# Onsager's bound, improved by the squares of the random-phase approximation: 6 electrons in 5 orbitals of NF at 1.29 Å

NF, with its nuclei 1.29 Å apart along z. We keep 6 electrons in 5 localized ROHF/cc-pVTZ orbitals of the triplet, and freeze the other 10. Filled in the mean field: 1 = σ(N–F), 2 = s(N). Half filled: 3 = px(N), 4 = py(N). Empty: 5 = σ*(N–F).

H = Σ h_pq E_pq + ½ Σ (pq|rs) (E_pq E_rs − δ_qr E_ps), where E_pq = a†_p↑ a_q↑ + a†_p↓ a_q↓. It is defined by these rounded integrals, in units of 10 millihartree, with h_pq = h_qp and (pq|rs) = (qp|rs) = (rs|pq). Any others are zero.
h11 = −415, h22 = −373, h33 = −340, h44 = −340, h55 = −311, h12 = −29, h15 = −30, h25 = −10
(11|11) = 94, (11|22) = 47, (11|33) = 54, (11|44) = 54, (11|55) = 77, (22|22) = 73, (22|33) = 66, (22|44) = 66, (22|55) = 57, (33|33) = 69, (33|44) = 63, (33|55) = 60, (44|44) = 69, (44|55) = 60, (55|55) = 74
(12|12) = 2, (13|13) = 2, (14|14) = 2, (15|15) = 21, (23|23) = 12, (24|24) = 12, (25|25) = 7, (34|34) = 3, (35|35) = 4, (45|45) = 4
(11|12) = 3, (11|15) = −12, (11|25) = 9, (22|12) = −1, (22|15) = 13, (22|25) = −6, (33|12) = 2, (33|15) = 11, (33|25) = 1, (44|12) = 2, (44|15) = 11, (44|25) = 1, (55|12) = 2, (55|15) = −1, (55|25) = 5
(12|15) = 3, (12|25) = 3, (13|23) = 2, (13|35) = 2, (14|24) = 2, (14|45) = 2, (15|25) = −2, (23|35) = 3, (24|45) = 3

Proved bounds are rounded outwards, the gaps between them come from the printed numbers, and a number after “at most” is rounded up. Means, estimates and other approximate numbers below are rounded one at a time, so a list of them can miss its exact total in the last digit, and one that shows as zero may just be small. The bounds and gains that are used to compare choices come from unrounded coefficients, so a proof with rounded ones can differ from them. Choices that are combined are tuned again together, so their gains do not simply add.

The aim is to bound the lowest energy E of 6 electrons from below, by writing H as nonnegative operators plus a one-electron operator. Write E12 for E_pq with p = 1 and q = 2, n1 = E11, T12 = E12 + E21 and |A|² = A†A.

## The repulsion as a sum of squares

Measure the densities from their mean-field values: δn1 = n1 − 2, δn2 = n2 − 2, δn3 = n3 − 1, δn4 = n4 − 1 and δn5 = n5. Let X_pq be δn_p for p = q and T_pq for p < q, and W = ½ Σ (pq|rs) X_pq X_rs, summed over p ≤ q and r ≤ s. Then H − W = Σ h_pq E_pq + J − S. Here J is the mean field's Hartree potential less its Hartree energy, and S = ½ Σ (pr|rq) E_pq is the self-interaction:
J = −1134 + 390 n1 + 372 n2 + 372 n3 + 372 n4 + 388 n5 + 8 T12 + 24 T15 + 8 T25
S = 60.5 n1 + 53 n2 + 45 n3 + 45 n4 + 55 n5 + 2 T12 − 3 T15 + 4 T25

With exact Coulomb integrals W would be a sum of squares, but with these rounded ones, completing squares in the order δn1, δn2, δn3, δn4, δn5, T12, T13, T14, T15 gives the last of them the weight −1.9. A numerical search for a cheap repair leads us to add 0.25 T12² + 0.25 T25² to W, and take it off again with T12² ≤ 8 − 2 n1 − 2 n2 and T25² ≤ 4. These hold because T_pq² is at most 0, 1, 4, 1 and 0 when orbitals p and q hold 0, 1, 2, 3 and 4 electrons.

Completing the square in each X in turn (a Cholesky factorization) writes W as a sum of squares of Hermitian operators, whose weights are all positive: δn1 47, δn2 25, δn3 3.6, δn4 3.5, δn5 1.8, T12 0.54, T13 1.0, T14 1.0, T15 1.3, T23 5.0, T24 5.0, T25 0.20, T34 1.5, T35 0.95, T45 0.95. Dropping W, as Onsager did, leaves
H ≥ −1137 − 85 n1 − 53.5 n2 − 13 n3 − 13 n4 + 22 n5 − 23 T12 − 3 T15 − 6 T25
A one-electron operator is least when the lowest eigenvectors of its matrix are filled with two electrons each. Its eigenvalues, rounded down, are −97.38, −41.62, −13, −13 and 22.48, so E ≥ −1137 − 2·97.38 − 2·41.62 − 2·13 = −1441. Here and below, weights and slacks are shown rounded, but the weights' signs and the bounds on the eigenvalues were checked in exact arithmetic.

## A trial state

H is small enough to diagonalize numerically, so we use the ground state and its energy to choose a short trial state, allowing up to seven configurations and 26 determinants in all. For an upper bound, mix these configurations, where |22↑↑0⟩ means a†_1↑ a†_1↓ a†_2↑ a†_2↓ a†_3↑ a†_4↑ acting on the vacuum, and so on:
φ1 = |22↑↑0⟩
φ2 = |02↑↑2⟩
φ3 = |2↑↑↓↑⟩ + |2↑↓↑↑⟩ − 2|2↓↑↑↑⟩
φ4 = |20↑↑2⟩
φ5 = |↑↓↑↑2⟩ − |↓↑↑↑2⟩
φ6 = |↑2↑↑↓⟩ − |↑2↑↓↑⟩ − |↑2↓↑↑⟩ + |↓2↑↑↑⟩
The determinant |22↑↑0⟩ has the energy −2·415 − 2·373 − 340 − 340 + 94 + 73 + 4·47 + 2·54 + 2·54 + 2·66 + 2·66 + 63 − 2·2 − 2 − 2 − 12 − 12 − 3 = −1393. By the Slater–Condon rules, the lower triangle of ⟨φi|H + 1393|φj⟩ is
φ1: 0
φ2: 21, 238
φ3: −16, −6, 612
φ4: 7, 2, 30, 199
φ5: 4, −44, 24, −36, 368
φ6: 8, −8, −108, 0, 12, 388
Take ψ = 200 φ1 − 18 φ2 + 5 φ3 − 8 φ4 − 5 φ5 − 3 φ6. Then ⟨ψ|H + 1393|ψ⟩ = −115368 and ⟨ψ|ψ⟩ = 40624, so E ≤ −1393 − 115368/40624 ≤ −1395.83.

## Where the slack is

Dropping W treats every X as if it could stay at zero. But in |22↑↑0⟩ a transition density T_ia, from an orbital i to an emptier orbital a, has ⟨T_ia²⟩ = n_i − n_a, so the loss should be near ½ Σ (n_i − n_a)(ia|ia) = 0.5·2 + 0.5·2 + 21 + 0.5·12 + 0.5·12 + 7 + 0.5·4 + 0.5·4 = 46. The bounds are in fact about 45.17 apart, of which ⟨W⟩ in ψ is 41.87, and 2.74 is the one-electron operator's mean in ψ above its minimum. Making W positive costs 0.55. Rounding accounts for the remaining 0.01.

## Squares that nearly vanish on the ground state

The de-excitation E_ia gives zero on the mean-field state, so a square built around it wastes little. With a little T_ia added, w E_ia + c T_ia = (w + c) E_ia + c E_ai has the form of an annihilation operator of the random-phase approximation. For any C = Σ c_pq X_pq and w > 0,
|w E_ia + C|²/w = w E_ai E_ia + ½ (T_ia C + C T_ia) + C²/w + ½ [E_ai − E_ia, C].
The two middle terms come out of W. The commutator is a one-electron operator, by [E_pq, E_rs] = δ_qr E_ps − δ_ps E_rq. The first term has to be paid for by the gap between the two orbitals' levels, which are the coefficients of n_i and n_a in the bound on H above. The operator E_ai E_ia is at most 2, and vanishes if a is empty or i is full, so for any split w = u + v with u, v ≥ 0,
2u (2 − n_i) + 2v n_a − w E_ai E_ia ≥ 0.
Subtracting this from H raises level i by 2u and lowers level a by 2v. For an estimate take C = c T_ia alone. It uses up the term ½ K T_ia² of W, where K = (ia|ia), when c + c²/w = K/2, and its commutator c (n_a − n_i) then gains c for each electron that i has more than a. The levels meet when 2w + 2c reaches their gap Δ, which gives c = KΔ/(2K + 2Δ).

| excitation i → a | K | Δ | c | w | estimated gain |
| --- | --- | --- | --- | --- | --- |
| 1 → 3 | 2 | 72 | 1.0 | 35.0 | 1.0 |
| 1 → 4 | 2 | 72 | 1.0 | 35.0 | 1.0 |
| 1 → 5 | 21 | 107 | 8.8 | 44.7 | 17.6 |
| 2 → 3 | 12 | 40.5 | 4.63 | 15.6 | 4.6 |
| 2 → 4 | 12 | 40.5 | 4.63 | 15.6 | 4.6 |
| 2 → 5 | 7 | 75.5 | 3.203 | 34.5 | 6.4 |
| 3 → 5 | 4 | 35 | 1.8 | 15.7 | 1.8 |
| 4 → 5 | 4 | 35 | 1.8 | 15.7 | 1.8 |

Excitations that share an orbital have to share its distance from the Fermi level, so begin with the best set that share none, leaving out any that gains under a tenth as much as the largest. That is 1 → 5 and 2 → 3, for an estimated gain of 22.2. Once T_ia² is used up, W can stay positive only if its other terms with T_ia go too. So each further X_pq enters C with about (ia|pq)/(1 + 2c/w), less whatever any other squares already take of that coupling. Since all the levels have to fit around one Fermi level, we take w and its split into u and v from a numerical optimization of every coefficient, and then tune them to suit this rule for C.

For 1 → 5 take u = 25 and v = 0.9:
100 − 50 n1 + 1.8 n5 − 25.9 E51E15 ≥ 0
|25.9 E15 + C15|²/25.9 ≥ 0, with C15 = 8.01 T15 − 7.4 δn1 + 8 δn2 + 6.8 δn3 + 6.8 δn4 − 0.6 δn5 + 1.9 T12 − 1.2 T25
½ [E51 − E15, C15] = −8.01 n1 + 8.01 n5 + 0.6 T12 − 3.4 T15 + 0.95 T25

For 2 → 3 take u = 0.7 and v = 0:
2.8 − 1.4 n2 − 0.7 E32E23 ≥ 0
|0.7 E23 + C23|²/0.7 ≥ 0, with C23 = 1.72 T23 + 0.3 T13 + 0.5 T35
½ [E32 − E23, C23] = −1.72 n2 + 1.72 n3 − 0.15 T12 − 0.25 T25

Subtract all these nonnegative operators from H. An exact Cholesky factorization confirms that what remains of W is still a sum of squares. Its terms in the T_ia² are roughly
0.87 T13² + 1.0 T14² + 0.013 T15² + 0.054 T23² + 6.0 T24² + 3.7 T25² + 1.6 T35² + 2.0 T45²
Dropping it leaves
H ≥ −1239.8 − 26.99 n1 − 50.38 n2 − 14.72 n3 − 13 n4 + 12.19 n5 − 23.45 T12 + 0.4 T15 − 6.7 T25
Its eigenvalues, rounded down, are −65.28, −14.72, −13.06, −13 and 13.15, so E ≥ −1239.8 − 2·65.28 − 2·14.72 − 2·13.06 = −1425.92.

The lower bound is at most 30.09 below the upper bound. Evaluating each nonnegative part in ψ shows where that slack lies.

| part | slack |
| --- | --- |
| the bound on E51E15 | 0.51 |
| the square for 1 → 5 | 1.94 |
| the bound on E32E23 | 0.01 |
| the square for 2 → 3 | 4.43 |
| making W positive | 0.55 |
| what remains of W | 18.64 |
| the one-electron part | 4.01 |

## What to add next

- A square for another excitation takes its exchange integral out of W, but competes for the same gaps.
- The bound on E_ai E_ia is loose when both electrons have moved from i to a. Squares of pair operators can put that slack to use. A plain square leaves a loss of K − 2c = K²/(K + Δ), which is roughly twice the pair's true correlation energy, so they should win back about half of that.
- Any sum q of the δn is an integer, so q(q + 1) ≥ 0 and q(q − 1) ≥ 0. Subtracting a multiple of the first spends some of W to lower those orbitals' levels, and of the second to raise them, which can leave more room for u and v.
- A leftover term in T_ia lets the one-electron part mix i and a without paying any repulsion. Centring the squares on another density adds that density's potential, which can cancel the term.

With every coefficient optimized numerically, the inequalities used so far would give about −1425.43. The table has a selection of candidates. Of the other excitations, we try only the five with the largest estimated gains. The last column is how much each candidate would add to that, optimized in the same way (computed, not proved).

| candidate | evidence | gain |
| --- | --- | --- |
| a square for 1 → 3 | what remains of W's T13² term is 0.9 in ψ, and level 3 is now 12.3 above level 1 | 0.03 |
| a square for 2 → 4 | what remains of W's T24² term is 6.0 in ψ, and level 4 is now 37.4 above level 2 | 5.02 |
| a square for 2 → 5 | what remains of W's T25² term is 6.7 in ψ, and level 5 is now 62.6 above level 2 | 6.84 |
| a square for 3 → 5 | what remains of W's T35² term is 1.6 in ψ, and level 5 is now 26.9 above level 3 | 1.78 |
| a square for 4 → 5 | what remains of W's T45² term is 2.0 in ψ, and level 5 is now 25.2 above level 4 | 0.57 |
| pair squares for 1 → 5 | ½ K²/(K + Δ) ≈ 1.72 | 1.51 |
| a downward shift of level 3 | now at −14.7 | 0.00 |
| an upward shift of level 3 | now at −14.7 | 0.62 |
| a downward shift of level 4 | now at −13.0 | 0.59 |
| an upward shift of level 4 | now at −13.0 | 0.00 |
| new centres | T25 has the coefficient −6.7, and level 5 is now 62.6 above level 2 | 4.08 |

Go through the best candidates in order of gain, keeping each that still adds enough to those already kept, up to three now and two more in a second and last round. What counts as enough is set afresh in each round, from its best gain and the distance to the upper bound. Take a square for 2 → 5, a square for 2 → 4 and pair squares for 1 → 5, for a bound of about −1412.27. We also tried new centres and a square for 3 → 5, each on top of the first two, but the gains were only 0.85 and 0.72.

After that the others would add: a square for 1 → 3, 0.18; a square for 3 → 5, 0.81; a square for 4 → 5, 0.81; a downward shift of level 3, 0.00; an upward shift of level 3, 0.01; a downward shift of level 4, 0.00; an upward shift of level 4, 0.01; new centres, 1.07. None of these is much more than a tenth of the distance to the upper bound, so stop there.

## The improved proof

Start again from Onsager's form of H, with new weights and with operators D in place of the C. The weights are found as before, and the D follow the same rule as the C. With that rule and the rounding, the proof can fall short of the optimized bound.

With the pair operator P_p = a_p↓ a_p↑, the bound on E_ai E_ia still holds after subtracting 2u |P_i†|² + 2v |P_a|². Put in their place 2u |P_i† + t P_a†|² + 2v |P_a + t P_i|², which nearly vanish if −t is near the amplitude for moving the pair from i to a. Since 2 (P_a†P_i + P_i†P_a) = T_ia² − 2 E_ai E_ia + n_a − n_i, 2|P_i|² ≤ n_i and 2|P_a†|² ≤ 2 − n_a, that gives
2u (2 − n_i) + 2v n_a + ½ s (T_ia² + n_a − n_i) + u t² (2 − n_a) + v t² n_i − w E_ai E_ia ≥ 0,
where s = 2 (u + v) t and w = u + v + s. We round u t² and v t² up.

For 1 → 5 take u = 15, v = 0.6 and s = 5.7, so that t ≈ 0.18:
61.02 − 32.82 n1 + 3.54 n5 + 2.85 T15² − 21.3 E51E15 ≥ 0
|21.3 E15 + D15|²/21.3 ≥ 0, with D15 = 5.96 T15 − 7.4 δn1 + 8.2 δn2 + 7.1 δn3 + 7.1 δn4 − 0.5 δn5 + 2 T12 − 0.89 T25
½ [E51 − E15, D15] = −5.96 n1 + 5.96 n5 + 0.445 T12 − 3.45 T15 + T25

For 2 → 3 take u = 3 and v = 0:
12 − 6 n2 − 3 E32E23 ≥ 0
|3 E23 + D23|²/3 ≥ 0, with D23 = 2.99 T23 + 0.7 T13 + T35
½ [E32 − E23, D23] = −2.99 n2 + 2.99 n3 − 0.35 T12 − 0.5 T25

For 2 → 5 take u = 0 and v = 9:
18 n5 − 9 E52E25 ≥ 0
|9 E25 + D25|²/9 ≥ 0, with D25 = 2.81 T25 + 5.1 δn1 − 3.3 δn2 + δn3 + δn4 + 3 δn5 + 1.9 T12 − 0.38 T15
½ [E52 − E25, D25] = −2.81 n2 + 2.81 n5 + 0.19 T12 + 0.95 T15 − 3.15 T25

For 2 → 4 take u = 3 and v = 0:
12 − 6 n2 − 3 E42E24 ≥ 0
|3 E24 + D24|²/3 ≥ 0, with D24 = 2.99 T24 + 0.7 T14 + T45
½ [E42 − E24, D24] = −2.99 n2 + 2.99 n4 − 0.35 T12 − 0.5 T25

Subtract all these nonnegative operators from H. An exact Cholesky factorization confirms that what remains of W is still a sum of squares. Its terms in the T_ia² are roughly
0.84 T13² + 0.84 T14² + 0.0063 T15² + 0.030 T23² + 0.030 T24² + 0.025 T25² + 1.7 T35² + 1.7 T45²
Dropping it leaves
H ≥ −1222.02 − 46.22 n1 − 32.71 n2 − 15.99 n3 − 15.99 n4 − 8.31 n5 − 22.935 T12 − 0.5 T15 − 2.85 T25
Its eigenvalues, rounded down, are −63.46, −16.06, −15.99, −15.99 and −7.73, so E ≥ −1222.02 − 2·63.46 − 2·16.06 − 2·15.99 = −1413.04.

The lower bound is at most 17.21 below the upper bound. Evaluating each nonnegative part in ψ shows where that slack lies.

| part | slack |
| --- | --- |
| the bound on E51E15 | 0.36 |
| the square for 1 → 5 | 1.23 |
| the bound on E32E23 | 0.03 |
| the square for 2 → 3 | 3.19 |
| the bound on E52E25 | 0.41 |
| the square for 2 → 5 | 1.46 |
| the bound on E42E24 | 0.03 |
| the square for 2 → 4 | 3.19 |
| making W positive | 0.55 |
| what remains of W | 5.19 |
| the one-electron part | 1.57 |

## Result

So −1413.04 ≤ E ≤ −1395.83 is proved for this Hamiltonian. The window is 17.21 wide (about 172 millihartree), against the 2.83 by which the upper bound lies below the mean-field determinant. Diagonalizing in floating point gives E ≈ −1395.85, which isn't part of the proof.

# The same method for 6 electrons in 5 orbitals of NF at 1.85 Å

NF, with its nuclei 1.85 Å apart along z. We keep 6 electrons in 5 localized ROHF/cc-pVTZ orbitals of the triplet, and freeze the other 10. Filled in the mean field: 1 = σ(N–F), 2 = s(N). Half filled: 3 = px(N), 4 = py(N). Empty: 5 = σ*(N–F).

H = Σ h_pq E_pq + ½ Σ (pq|rs) (E_pq E_rs − δ_qr E_ps), where E_pq = a†_p↑ a_q↑ + a†_p↓ a_q↓. It is defined by these rounded integrals, in millihartree, with h_pq = h_qp and (pq|rs) = (qp|rs) = (rs|pq). Any others are zero.
h11 = −2858, h22 = −3758, h33 = −3338, h44 = −3338, h55 = −3036, h12 = −158, h15 = −449, h25 = −89
(11|11) = 678, (11|22) = 394, (11|33) = 399, (11|44) = 399, (11|55) = 553, (22|22) = 715, (22|33) = 695, (22|44) = 695, (22|55) = 580, (33|33) = 741, (33|44) = 666, (33|55) = 570, (44|44) = 741, (44|55) = 570, (55|55) = 620
(12|12) = 33, (13|13) = 10, (14|14) = 10, (15|15) = 203, (23|23) = 141, (24|24) = 141, (25|25) = 97, (34|34) = 38, (35|35) = 30, (45|45) = 30
(11|12) = 29, (11|15) = −134, (11|25) = 64, (22|12) = −8, (22|15) = 169, (22|25) = −29, (33|12) = 10, (33|15) = 158, (33|25) = 7, (44|12) = 10, (44|15) = 158, (44|25) = 7, (55|12) = 20, (55|15) = 42, (55|25) = 34
(12|15) = 9, (12|25) = 54, (13|23) = 7, (13|35) = 17, (14|24) = 7, (14|45) = 17, (15|25) = −10, (23|35) = 14, (24|45) = 14

The aim is to bound the lowest energy E of 6 electrons from below, by writing H as nonnegative operators plus a one-electron operator.

## The repulsion as a sum of squares

Measure the densities from their mean-field values: δn1 = n1 − 2, δn2 = n2 − 2, δn3 = n3 − 1, δn4 = n4 − 1 and δn5 = n5. Then H − W = Σ h_pq E_pq + J − S.
J = −10145 + 2942 n1 + 3608 n2 + 3595 n3 + 3595 n4 + 3406 n5 + 62 T12 + 386 T15 + 84 T25
S = 467 n1 + 563.5 n2 + 480 n3 + 480 n4 + 490 n5 + 12.5 T12 − 2 T15 + 21 T25

Completing the square in each X in turn (a Cholesky factorization) writes W as a sum of squares of Hermitian operators, whose weights are all positive: δn1 339, δn2 243, δn3 32, δn4 32, δn5 16, T12 8.4, T13 5.0, T14 5.0, T15 7.7, T23 68, T24 68, T25 1.6, T34 19, T35 0.53, T45 0.53. Dropping W, as Onsager did, leaves
H ≥ −10145 − 383 n1 − 713.5 n2 − 223 n3 − 223 n4 − 120 n5 − 108.5 T12 − 61 T15 − 26 T25
Its eigenvalues, rounded down, are −748.9, −361.2, −223, −223 and −106.6, so E ≥ −10145 − 2·748.9 − 2·361.2 − 2·223 = −12811.2.

## A trial state

H is small enough to diagonalize numerically, so we use the ground state and its energy to choose a short trial state, allowing up to seven configurations and 26 determinants in all. For an upper bound, mix these configurations, where |22↑↑0⟩ means a†_1↑ a†_1↓ a†_2↑ a†_2↓ a†_3↑ a†_4↑ acting on the vacuum, and so on:
φ1 = |22↑↑0⟩
φ2 = |02↑↑2⟩
φ3 = |↑2↑↓↑⟩ + |↑2↓↑↑⟩ − 2|↓2↑↑↑⟩
φ4 = |20↑↑2⟩
φ5 = |↑↓↑↑2⟩ − |↓↑↑↑2⟩
The determinant |22↑↑0⟩ has the energy −2·2858 − 2·3758 − 3338 − 3338 + 678 + 715 + 4·394 + 2·399 + 2·399 + 2·695 + 2·695 + 666 − 2·33 − 10 − 10 − 141 − 141 − 38 = −12303. By the Slater–Condon rules, the lower triangle of ⟨φi|H + 12303|φj⟩ is
φ1: 0
φ2: 203, 846
φ3: −68, 420, 1556
φ4: 97, 33, −108, 1367
φ5: 20, −206, 20, −132, 1674
Take ψ = 100 φ1 − 27 φ2 + 9 φ3 − 6 φ4 − 5 φ5. Then ⟨ψ|H + 12303|ψ⟩ = −768272 and ⟨ψ|ψ⟩ = 11301, so E ≤ −12303 − 768272/11301 ≤ −12370.9.

## Where the slack is

Dropping W treats every X as if it could stay at zero. But in |22↑↑0⟩ a transition density T_ia, from an orbital i to an emptier orbital a, has ⟨T_ia²⟩ = n_i − n_a, so the loss should be near ½ Σ (n_i − n_a)(ia|ia) = 0.5·10 + 0.5·10 + 203 + 0.5·141 + 0.5·141 + 97 + 0.5·30 + 0.5·30 = 481. The bounds are in fact about 440.3 apart, of which ⟨W⟩ in ψ is 381.1, and 59.1 is the one-electron operator's mean in ψ above its minimum. Rounding accounts for the remaining 0.1.

## Squares that nearly vanish on the ground state

| excitation i → a | K | Δ | c | w | estimated gain |
| --- | --- | --- | --- | --- | --- |
| 1 → 3 | 10 | 160 | 5 | 75 | 5 |
| 1 → 4 | 10 | 160 | 5 | 75 | 5 |
| 1 → 5 | 203 | 263 | 57.3 | 74 | 115 |
| 2 → 3 | 141 | 490.5 | 55 | 190 | 55 |
| 2 → 4 | 141 | 490.5 | 55 | 190 | 55 |
| 2 → 5 | 97 | 593.5 | 41.7 | 255 | 83 |
| 3 → 5 | 30 | 103 | 12 | 40 | 12 |
| 4 → 5 | 30 | 103 | 12 | 40 | 12 |

Excitations that share an orbital have to share its distance from the Fermi level, so begin with the best set that share none, leaving out any that gains under a tenth as much as the largest. That is 1 → 5 and 2 → 3, for an estimated gain of 170. Once T_ia² is used up, W can stay positive only if its other terms with T_ia go too. So each further X_pq enters C with about (ia|pq)/(1 + 2c/w), less whatever any other squares already take of that coupling.

For 1 → 5 take u = 42 and v = 8:
168 − 84 n1 + 16 n5 − 50 E51E15 ≥ 0
|50 E15 + C15|²/50 ≥ 0, with C15 = 50.4 T15 − 44.4 δn1 + 56 δn2 + 52.3 δn3 + 52.3 δn4 + 13.9 δn5 + 3 T12 − 3.3 T25
½ [E51 − E15, C15] = −50.4 n1 + 50.4 n5 + 1.65 T12 − 29.15 T15 + 1.5 T25

For 2 → 3 take u = 1 and v = 0:
4 − 2 n2 − E32E23 ≥ 0
|E23 + C23|²/1 ≥ 0, with C23 = 7.9 T23 + 0.4 T13 + 0.8 T35
½ [E32 − E23, C23] = −7.9 n2 + 7.9 n3 − 0.2 T12 − 0.4 T25

Subtract all these nonnegative operators from H. An exact Cholesky factorization confirms that what remains of W is still a sum of squares. Its terms in the T_ia² are roughly
4.8 T13² + 5.0 T14² + 0.30 T15² + 0.19 T23² + 71 T24² + 48 T25² + 14 T35² + 15 T45²
Dropping it leaves
H ≥ −10317 − 248.6 n1 − 703.6 n2 − 230.9 n3 − 223 n4 − 186.4 n5 − 109.95 T12 − 31.85 T15 − 27.1 T25
Its eigenvalues, rounded down, are −730.9, −235.6, −230.9, −223 and −172.2, so E ≥ −10317 − 2·730.9 − 2·235.6 − 2·230.9 = −12711.8.

The lower bound is at most 340.9 below the upper bound.

| part | slack |
| --- | --- |
| the bound on E51E15 | 9.7 |
| the square for 1 → 5 | 45.9 |
| the bound on E32E23 | 0.0 |
| the square for 2 → 3 | 63.2 |
| what remains of W | 183.1 |
| the one-electron part | 38.8 |
| rounding of the total and of the rows above | 0.2 |

## What to add next

With every coefficient optimized numerically, the inequalities used so far would give about −12707.4. The table has a selection of candidates. Of the other excitations, we try only the five with the largest estimated gains. The last column is how much each candidate would add to that, optimized in the same way (computed, not proved).

| candidate | evidence | gain |
| --- | --- | --- |
| a square for 1 → 3 | what remains of W's T13² term is 5 in ψ, and level 3 is now 18 above level 1 | 1.4 |
| a square for 2 → 4 | what remains of W's T24² term is 71 in ψ, and level 4 is now 481 above level 2 | 72.9 |
| a square for 2 → 5 | what remains of W's T25² term is 78 in ψ, and level 5 is now 517 above level 2 | 23.5 |
| a square for 3 → 5 | what remains of W's T35² term is 14 in ψ, and level 5 is now 45 above level 3 | 8.1 |
| a square for 4 → 5 | what remains of W's T45² term is 15 in ψ, and level 5 is now 37 above level 4 | 4.1 |
| pair squares for 1 → 5 | ½ K²/(K + Δ) ≈ 44.2 | 32.9 |
| a downward shift of level 3 | now at −231 | 0.0 |
| an upward shift of level 3 | now at −231 | 14.6 |
| a downward shift of level 4 | now at −223 | 14.5 |
| an upward shift of level 4 | now at −223 | 0.0 |
| new centres | T15 has the coefficient −32, and level 5 is now 62 above level 1 | 70.4 |

Take a square for 2 → 4, new centres and pair squares for 1 → 5, for a bound of about −12581.6.

After that the others would add: a square for 1 → 3, 0.6; a square for 2 → 5, 38.1; a square for 3 → 5, 2.9; a square for 4 → 5, 2.9; a downward shift of level 3, 0.0; an upward shift of level 3, 0.2; a downward shift of level 4, 0.0; an upward shift of level 4, 0.2.

Take a square for 2 → 5 as well, for a bound of about −12543.5.

## The improved proof

Start again from Onsager's form of H, with new weights and with operators D in place of the C.

For 1 → 5 take u = 27, v = 12 and s = 31, so that t ≈ 0.40:
116.6 − 67.6 n1 + 35.2 n5 + 15.5 T15² − 70 E51E15 ≥ 0
|70 E15 + D15|²/70 ≥ 0, with D15 = 50 T15 − 54.3 δn1 + 69.2 δn2 + 65.1 δn3 + 65.1 δn4 + 17.7 δn5 + 4.4 T12 − 2.5 T25
½ [E51 − E15, D15] = −50 n1 + 50 n5 + 1.25 T12 − 36 T15 + 2.2 T25

For 2 → 3 take u = 33 and v = 0:
132 − 66 n2 − 33 E32E23 ≥ 0
|33 E23 + D23|²/33 ≥ 0, with D23 = 34.4 T23 + 2.3 T13 + 4.5 T35
½ [E32 − E23, D23] = −34.4 n2 + 34.4 n3 − 1.15 T12 − 2.25 T25

For 2 → 4 take u = 33 and v = 0:
132 − 66 n2 − 33 E42E24 ≥ 0
|33 E24 + D24|²/33 ≥ 0, with D24 = 34.4 T24 + 2.3 T14 + 4.5 T45
½ [E42 − E24, D24] = −34.4 n2 + 34.4 n4 − 1.15 T12 − 2.25 T25

For 2 → 5 take u = 46 and v = 0:
184 − 92 n2 − 46 E52E25 ≥ 0
|46 E25 + D25|²/46 ≥ 0, with D25 = 29.4 T25 + 26.3 δn1 − 10.5 δn2 + 5.1 δn3 + 5.1 δn4 + 15.5 δn5 + 23.8 T12 − 1.7 T15
½ [E52 − E25, D25] = −29.4 n2 + 29.4 n5 + 0.85 T12 + 11.9 T15 − 13 T25

To recentre, replace each X by X − x in the D and in what remains of W, and each E_ia in its square by E_ia − x_ia/2. These squares stay nonnegative, and the commutators don't change. The x are tuned numerically along with the weights, and x_ia tends to have the opposite sign to the leftover coefficient of T_ia:
−0.28 for δn1, −0.16 for δn2, 0.08 for δn3, 0.08 for δn4, 0.28 for δn5, 0.38 for T12, −0.06 for T15, −0.04 for T25
The old squares minus the new ones is linear in the X, and joins the one-electron part. It is Σ (pq|rs) x_pq (X_rs − ½ x_rs) + ½ Σ (w − 2s) x_ia (T_ia − ½ x_ia). That comes to
−131.2916 − 17.7 n1 + 36.86 n2 + 43.28 n3 + 43.28 n4 + 20.88 n5 + 10.2 T12 + 38.92 T15 + 13.68 T25

Subtract all these nonnegative operators from H. An exact Cholesky factorization confirms that what remains of W is still a sum of squares. Its terms in the T_ia² are roughly
4.8 T13² + 4.8 T14² + 0.22 T15² + 0.24 T23² + 0.24 T24² + 0.22 T25² + 14 T35² + 14 T45²
Dropping it leaves
H ≥ −10840.8916 − 283.1 n1 − 354.44 n2 − 214.12 n3 − 214.12 n4 − 213.72 n5 − 98.1 T12 + 2.02 T15 + 2.98 T25
Its eigenvalues, rounded down, are −423.3, −214.4, −214.2, −214.2 and −213.7, so E ≥ −10840.8916 − 2·423.3 − 2·214.4 − 2·214.2 = −12544.6916.

The lower bound is at most 173.8 below the upper bound.

| part | slack |
| --- | --- |
| the bound on E51E15 | 4.1 |
| the square for 1 → 5 | 23.9 |
| the bound on E32E23 | 0.5 |
| the square for 2 → 3 | 37.0 |
| the bound on E42E24 | 0.5 |
| the square for 2 → 4 | 37.0 |
| the bound on E52E25 | 0.5 |
| the square for 2 → 5 | 27.3 |
| what remains of W | 33.7 |
| the one-electron part | 9.0 |
| rounding of the total and of the rows above | 0.3 |

## Result

So, rounding outwards, −12544.7 ≤ E ≤ −12370.9 is proved for this Hamiltonian. The window is 173.8 millihartree wide, against the 67.9 by which the upper bound lies below the mean-field determinant. Diagonalizing in floating point gives E ≈ −12371.3, which isn't part of the proof.